Ground-space overlaps and the gap of a qutrit chain with a matrix-product ground state

On an infinite chain with the states |0⟩, |1⟩, |2⟩, Ω has amplitudes ⋯A(s₁)A(s₂)⋯, where
A(0) = [[0,1,0], [0,0,−3], [0,0,0]]
A(1) = [[0,0,0], [1,0,0], [0,1,0]]
A(2) = [[2,0,0], [0,−1,0], [0,0,2]]
In H = Σhᵢ, each h projects 3 adjacent sites on the kernel of their density matrix in Ω. Bound the bulk gap Δ.

All bounds are rounded outwards (lower ones down, upper ones up). Percentages come from the printed bounds.

The entries of A(s₁)A(s₂)A(s₃) give the 3-site states that occur in Ω:
(1,1): 2|012⟩ − |021⟩ + 2|201⟩ + 8|222⟩
(1,2): −3|001⟩ + |010⟩ + |022⟩ − 2|202⟩ + 4|220⟩
(1,3): −6|002⟩ + 3|020⟩ − 6|200⟩
(2,1): −3|011⟩ + |101⟩ + 4|122⟩ − 2|212⟩ + |221⟩
(2,2): 3|012⟩ − 6|021⟩ − |102⟩ + 2|120⟩ + 3|201⟩ − |210⟩ − |222⟩
(2,3): 9|010⟩ − 12|022⟩ − 3|100⟩ + 6|202⟩ − 3|220⟩
(3,1): 2|112⟩ − |121⟩ + 2|211⟩
(3,2): −3|101⟩ + |110⟩ + |122⟩ − 2|212⟩ + 4|221⟩
(3,3): −6|102⟩ + 3|120⟩ − 6|210⟩ + 8|222⟩
They span 9 of 27 dimensions. Products of length 2 span all 3×3 matrices and 3 sites have exactly 9 zero-energy states. So on any longer stretch those differ only by their end indices, and Ω is the infinite chain's only one.

Lower bounds. Let εₘ be the least nonzero level of m consecutive terms with open ends. Terms more than 2 apart commute, so their products are ≥ 0, and ‖h‖ ≤ 1. Squaring the block and adding its translates, as Knabe did, then gives Δ ≥ (mεₘ − 2²)/(m − 2), which no length below makes positive. A semidefinite program also finds a γ for which H² − γH splits into positive m-term pieces and positive distant products, so Δ ≥ γ.
m | largest matrix | εₘ ≥ | unknowns in the program | γ | seconds
3 | 51 | 0.1679 | 458 | fails (≈ −0.11) | 0.2
4 | 141 | 0.1532 | 4210 | 0.0170 | 19
5 | 393 | 0.1394 | – | not run | 0.3

The transfer map E(X) = ΣA(s)XA(s)ᵀ is [[4,1,0], [1,1,9], [0,1,4]] on X₁₁,X₂₂,X₃₃, [[−2,−3], [1,−2]] on X₁₂,X₂₃ (likewise transposed) and 4 on X₁₃ (likewise transposed). From (x + 1)(x − 4)³(x − 6)(x² + 4x + 7)² = 0 its top eigenvalue is λ = 6, with left eigenvector L = diag(1, 2, 9) and right R = diag(1, 2, 1). The next in modulus is 4, so the correlation length is 2.47.

Inner products of n-site ground states are entries of Eⁿ, here block by block:
E²: [[17,5,9], [5,11,45], [1,5,25]]; [[1,12], [−4,1]]; 16
E³: [[73,31,81], [31,61,279], [9,31,145]]; [[10,−27], [9,10]]; 64
They fix δ = ‖G_XY G_YZ − G_XYZ‖, where G projects on the zero-energy states of adjacent stretches X, Y, Z. Following Fannes, Nachtergaele and Werner, cover the chain by blocks XY of m terms, s = |X| = |Z| sites apart. Each is at least εₘ(1 − G), and those projectors add up to an operator with gap at least 1 − 2δ. Averaging over the s placements gives Δ ≥ (s/m)εₘ(1 − 2δ):
3+2+3 sites: δ ≤ 0.644, no bound
3+3+3 sites: δ ≤ 0.512, no bound
4+3+4 sites: δ ≤ 0.513, no bound
Longer blocks need no diagonalization, as H_XYZ ≥ (H_XY + H_YZ)/2 has at least (1 − δ)/2 times the gap of its parts. On 3+4+3 sites δ ≤ 0.405, so ε₈ ≥ 0.0414. Then 5+5+5 sites have δ ≤ 0.263, so Δ ≥ (5/8)·0.0414·0.474 ≥ 0.0122.
Nachtergaele's martingale method instead sorts an excitation by the leftmost site Z at which it leaves the ground space. If YZ has n sites and m terms, X is infinite and δ√n < 1, then Δ ≥ εₘ(1 − δ√n)²/m:
∞+4+1 sites: δ ≤ 0.233, δ√5 ≤ 0.522, Δ ≥ 0.1679·0.478²/3 ≥ 0.0127
∞+5+1 sites: δ ≤ 0.168, δ√6 ≤ 0.412, Δ ≥ 0.1532·0.588²/4 ≥ 0.0132
∞+6+1 sites: δ ≤ 0.121, δ√7 ≤ 0.321, Δ ≥ 0.1394·0.679²/5 ≥ 0.0128

One site has density matrix [[5,0,0], [0,5,0], [0,0,11]]/21. A single mode Σₓe^(ikx)(Oₓ − ⟨O⟩)Ω is orthogonal to Ω, so Δ is at most its energy f/S, where f and S are the Fourier sums over all x of ⟨O₀†HOₓ⟩ and of the connected Cₓ = ⟨O₀†Oₓ⟩. Leaving out each O that repeats a bound:
O | ⟨O⟩ | C₀, C₁, C₂ | f | k | S | Δ ≤
|0⟩⟨0| | 5/21 | 80/441, −137/3528, 11/21168 | 0.30882 − 0.19999 cos k − 0.027436 cos 2k | 0 | 260/3087 | 0.967
|0⟩⟨1| | 0 | 5/21, −1/42, −1/63 | 0.44472 − 0.28316 cos k − 0.096556 cos 2k | 0 | 2/21 | 0.683
|0⟩⟨2| | 0 | 11/21, −5/63, 13/378 | 0.8309 + 0.1945 cos k + 0.08683 cos 2k | π | 43/57 | 0.959
|2⟩⟨0| | 0 | 5/21, −5/63, 13/378 | 0.330 − 0.0272 cos k + 0.0437 cos 2k | π | 187/399 | 0.856
Optimizing a plane wave of one tensor that replaces the A's on 1, 2, 3, 4 sites (18, 54, 162, 486 parameters, 2 s) gives Δ ≤ 0.213, 0.200, 0.189, 0.185 at k = 0.

So 0.0170 ≤ Δ ≤ 0.185, a width of 91% of the upper bound. Overlapping blocks reach 6.6% of the upper bound, and the martingale method 7.1%.